Antiferromagnetic spin-1 bosons on the diamond lattice at filling 1/2

Each site of the infinite diamond lattice holds any number of spin-1 bosons, with Cartesian components a, b, c, total number n and total spin S. A site has 4 neighbours.
H = −Σ_⟨ij⟩ K_ij + Σ u_i, with K_ij = a_i†a_j + b_i†b_j + c_i†c_j + h.c. and u = 5n(n − 1) + (S² − 2n).
Bound e, the lowest energy per site at mean density ⟨n⟩ = 1/2.

Bounds and percentage ranges are rounded outwards (lower ends down, upper ends up). Gaps and other percentages come from the printed numbers.

Anderson's bound writes H as a sum of overlapping cluster Hamiltonians h, each at least its lowest level. A chemical potential handles the density: replacing u by v = u + 2n shifts e by 1. Each h conserves N = Σ n, so small N can be diagonalized (levels at or near the minimum are rounded down, to certified floors). For the tail of large N, h is bounded by a sum of one-site floors, since ±K_ij ≤ n_i + n_j, and S² ≥ 0 gives u ≥ −7n + 5n².
A bond has h = −K₁₂ + ¼(v₁ + v₂). For N = 0…2 the lowest levels are 0, −0.5001, −0.386. For whole n the floor is 1.25n² − 2.25n ≥ 1.5n − 2.5 on each end, so h ≥ 1.5N − 5, which is at least −0.5 from N = 3 on. So e ≥ −1 + 2 × (−0.5001) ≥ −2.001.

Trial states bound e from above. The best Gutzwiller product of one-site states that was found has probabilities P(0), P(1), … ≈ 0.532, 0.436, 0.031, 0.001, <0.001, … with a condensate amplitude of 0.65. From its unrounded amplitudes, on-site energy 0.2853 and hopping −1.6872 give e ≤ −1.401. Products of clusters of 2 sites, holding 1/4 of the bonds, give −1.414.

In the table, a cluster's bonds first have equal weights within a class, each with its share of its ends. Then each u, n and bond gets its own weight. The chemical potential is optimized for every entry. Sectors up to the listed N are certified one by one, on symmetric states, which hold the lowest level by Perron–Frobenius. A star is all the bonds at one site. Gaps from the reweighted bounds to −1.414 are relative to T = 1.69, the size of the hopping energy in the cluster product.
clusters | sites | N ≤ | states in the largest sector | e ≥ (equal) | e ≥ (reweighted) | gap | seconds
bonds | 2 | 11 | 2184 | −2.001 | −2.001 | 35% | 0.3
pairs of adjacent bonds | 3 | 5 | 678 | −1.769 | −1.768 | 21% | 0.3
stars | 5 | 9 | 48815 | −1.643 | −1.637 | 13% | 16

Once averaged over the lattice's symmetries, a state has the same ⟨n⟩, ⟨u⟩ and ⟨K⟩ throughout each class, and reweighting exploits that. The optimum of the equally weighted stars has these uncertified averages:
part | averages | its best share of the class's u or K
α: 1 site of degree 4 | ⟨n⟩ = 0.54, ⟨u⟩ = 0.242 | 0.54
β: 4 sites of degree 1 | ⟨n⟩ = 0.46, ⟨u⟩ = 0.166 | 0.46
4 bonds α–β | ⟨K⟩ = 0.92 | 1.00
After reweighting, ⟨u⟩ = 0.205 on sites and ⟨K⟩ = 0.92 on bonds. Leaving the weights of n or of u unoptimized gives −1.640 or −1.638. With all weights free, also making equivalent sites agree on every P(n) up to n = 4 adds nothing visible. At the reweighted optimum (−1.637) the 5-site cluster has N = 2 and 3 with weights 0.50 and 0.50, and P(n) ≈ 0.530, 0.441, 0.029, <0.001, … on a site of degree 4, against 0.531, 0.438, 0.030, 0.001, <0.001, … in the cluster product. Thus −1.637 ≤ e ≤ −1.414, and the Gutzwiller bound is too high by 0.76% to 14% of T.

With the hopping scaled by s, using reweighted pairs of adjacent bonds:
s | e ≥ | Gutzwiller e ≤
1/4 | −0.390 | −0.278
1/2 | −0.828 | −0.612
3/4 | −1.292 | −0.991
5/4 | −2.252 | −1.832
3/2 | −2.740 | −2.277
2 | −3.724 | −3.196
As e is concave in s, the true hopping energy at s = 1 is at least (−3.724 + 1.414)/1 = −2.31 and at most (−1.414 + 0.39)/0.75 < −1.365.